Beyond T2 with three-electron density matrices: singlet p-benzyne (C₆H₄), (6e, 6o)

The model geometry, chosen for the singlet, is planar D2h, with these bond lengths in Å: C1–C2, C1–C6, C3–C4, C4–C5 1.34; C2–C3, C5–C6 1.45; C2–H1, C3–H2, C5–H3, C6–H4 1.08. Angles: C6–C1–C2 124°, H1–C2–C1 126°. H is the Coulomb Hamiltonian of 6 electrons in the 6 natural orbitals of a ¹Ag CASSCF/def2-SVP solution, with 17 inner orbitals (5 ag, 3 b₃g, 5 b₁u, 4 b₂u) kept full. This finite model is defined by its integrals in double precision, and its lower bounds say nothing about the continuum.

Orbitals (D2h labels; main atomic weights):
1 (b₃u): π(C–C); C2/C3/C5/C6 2p 66%, C1/C4 2p 34%
2 (b₂g): π(C–C); C1/C4 2p 62%, C2/C3/C5/C6 2p 38%
3 (b₁g): π(C2–C3, C5–C6); C2/C3/C5/C6 2p 99%
4 (au): π*(C2–C3, C5–C6); C2/C3/C5/C6 2p 99%
5 (b₃u): π*(C–C); C1/C4 2p 66%, C2/C3/C5/C6 2p 33%
6 (b₂g): π*(C–C); C2/C3/C5/C6 2p 62%, C1/C4 2p 38%

The determinant Φ with occupations |222000⟩ lies at −229.0942 hartree. E is H's lowest singlet eigenvalue, in millihartree (mEh) from there, and −E will be called the correlation energy. How much of the gap that the two-electron conditions leave do the four three-electron conditions close, and which of them matter?

Energy bounds are rounded outwards (lower ones down, upper ones up). The gaps and percentages that follow come from the printed numbers, except the last sentence's shares, which are rounded to add up to 100%.

⟨H⟩ is linear in the one- and two-electron density matrices (the moments), so its minimum under conditions that every state obeys is a lower bound, here certified in interval arithmetic. The minimizing moments are called the optimum. With annihilators a, occupations n = a†a and their total N, ⟨B†B⟩ ≥ 0 for any linear combination B of monomials aa (D), a†a† (Q) or a†a (G). For aaa (T1) or a†aa (T2), the three-electron terms cancel in ⟨B†B + BB†⟩ ≥ 0. The moments are spin-invariant, and obey the sum rules ⟨X(N − 6)⟩ = ⟨XS_z⟩ = 0 for X = 1 or a†a.

Full CI (52 ¹Ag functions) gives a state Ψ with the leading weights |222000⟩ 0.888, |211110⟩ 0.031, |220200⟩ 0.028, |202020⟩ 0.014, |121101⟩ 0.013, |112011⟩ 0.011. Ψ proves E ≤ −74.1538 and is numerically exact, so a lower bound's gap to that is its own slack. With two-electron moments alone:
conditions | E ≥ | gap | gap over −E | seconds
DQG | −85.93 | 11.7762 | 16% | 0.1
DQG+T1 | −76.86 | 2.7062 | 3.6% | 0.2
DQG+T1+T2 | −74.620 | 0.4662 | 0.63% | 0.7

T1 and T2 each ask only that a sum of two squares be positive. With three-electron moments as further unknowns, each square can be held positive alone: ⟨B†B⟩ ≥ 0 for B of type aaa (D3) and a†a†a† (Q3), which add up to T1, and a†aa (E3) and a†a†a (F3), which add up to T2. The sum rules, now also with X = a†a†aa, tie the 20 electron triples to the 15 pairs. The unknowns grow from 117 to 827, and the new conditions are matrices of these sizes, by spatial symmetry.
operators | b₁g | b₂g | au | b₃u
D3, Q3, spin 1/2 | 17 | 18 | 17 | 18
D3, Q3, spin 3/2 | 6 | 4 | 6 | 4
E3, F3, spin 1/2 | 52 | 56 | 52 | 56
E3, F3, spin 3/2 | 23 | 22 | 23 | 22

Each line below adds some of them to DQG+T1+T2. An eigenvalue is the least value of a condition's mean square over B with coefficients of norm 1, and the last column has those below −10⁻⁵ of the conditions left out, at the optimum found. That optimum is uncertified. Its three-electron moments do not enter ⟨H⟩ and need not be unique, so one violated inequality can sometimes be mended at no cost, even where the whole condition cannot.
added | E ≥ | gap over −E | share of the DQG+T1+T2 gap closed | seconds | eigenvalues
D3 and Q3 | −74.606 | 0.61% | 3.0% | 1.8 | E3 −0.0019, F3 −0.0019
E3 | −74.2282 | 0.10% | 84% | 2.7 | D3 −0.00002, Q3 −0.00018, F3 −0.00034
F3 | −74.2227 | 0.093% | 85% | 2.4 | D3 −0.00016, Q3 −0.00002, E3 −0.00024
E3 and F3 | −74.1811 | 0.037% | 94% | 3.4 | Q3 −0.00001
all four | −74.1798 | 0.035% | 94% | 3.6 | –

With D3 and Q3, the optimum violates F3, for example on orbitals 1, 2 [π(C–C)], 4 [π*(C2–C3, C5–C6)] and 5, 6 [π*(C–C)]. Take B₁ = a†₂↑a†₆↑a₁↓, B₂ = a†₄↑a†₅↑a₄↓ and B₃ = a†₁↑a†₂↑a₆↓.
rounded mean of | Ψ | optimum
B₁†B₁ = n₁↓(1−n₂↑)(1−n₆↑) = n₁↓ − n₁↓n₂↑ − n₁↓n₆↑ + n₁↓n₂↑n₆↑ | 0.03320 | 0.03376
B₂†B₂ = (1−n₄↑)n₄↓(1−n₅↑) | 0.01254 | 0.01278
B₃†B₃ = (1−n₁↑)(1−n₂↑)n₆↓ | 0.00050 | 0.00029
B₁†B₂ = a†₁↓a₆↑a₂↑a†₄↑a†₅↑a₄↓ = −a†₁↓a†₄↑a†₅↑a₆↑a₄↓a₂↑ | −0.00491 | −0.00522
B₁†B₃ = (1−n₂↑)a†₁↑a†₁↓a₆↓a₆↑ | −0.00291 | −0.00321
B₂†B₃ = a†₄↓a₅↑a₄↑a†₁↑a†₂↑a₆↓ = a†₁↑a†₂↑a†₄↓a₆↓a₅↑a₄↑ | −0.00072 | −0.00102
For B = B₁ + B₂ + 7B₃, the last column gives ⟨B†B⟩ = 0.03376 + 0.01278 + 49×0.00029 − 2×0.00522 − 14×0.00321 − 14×0.00102 = −0.00891, against 0.00960 in Ψ. T2 lets this pass, because the optimum's ⟨BB†⟩ is about 45, which makes up for it. Imposing this 3×3 block alone gains next to nothing.

The optima can be compared with Ψ. In this selection, n with no arrow counts both spins, and S is an orbital's spin.
rounded mean of | Ψ | all four | DQG+T1+T2 | DQG
n₁ | 1.963 | 1.963 | 1.962 | 1.952
n₂ | 1.917 | 1.917 | 1.915 | 1.906
n₃ | 1.890 | 1.890 | 1.889 | 1.882
n₄ | 0.114 | 0.114 | 0.115 | 0.123
n₅ | 0.082 | 0.082 | 0.084 | 0.091
n₆ | 0.035 | 0.035 | 0.035 | 0.046
a†₄↑a†₄↓a₃↓a₃↑ | −0.165 | −0.165 | −0.165 | −0.162
a†₅↑a†₅↓a₂↓a₂↑ | −0.121 | −0.121 | −0.121 | −0.117
a†₄↑a†₄↓a₂↓a₂↑ | −0.044 | −0.044 | −0.045 | −0.051
S₃·S₅ | −0.022 | −0.022 | −0.023 | −0.028
S₄·S₆ | −0.009 | −0.009 | −0.009 | −0.008

So −74.1798 ≤ E ≤ −74.1538. The three-electron conditions divide the gap by about 0.4662/0.0260 = 18, for 5.1 times the run time. What is left is the sum of the certificate's squares in Ψ. In the one found, before rounding, F3 holds 48%, E3 holds 44%, Q3 holds 5% and D3 holds 3%.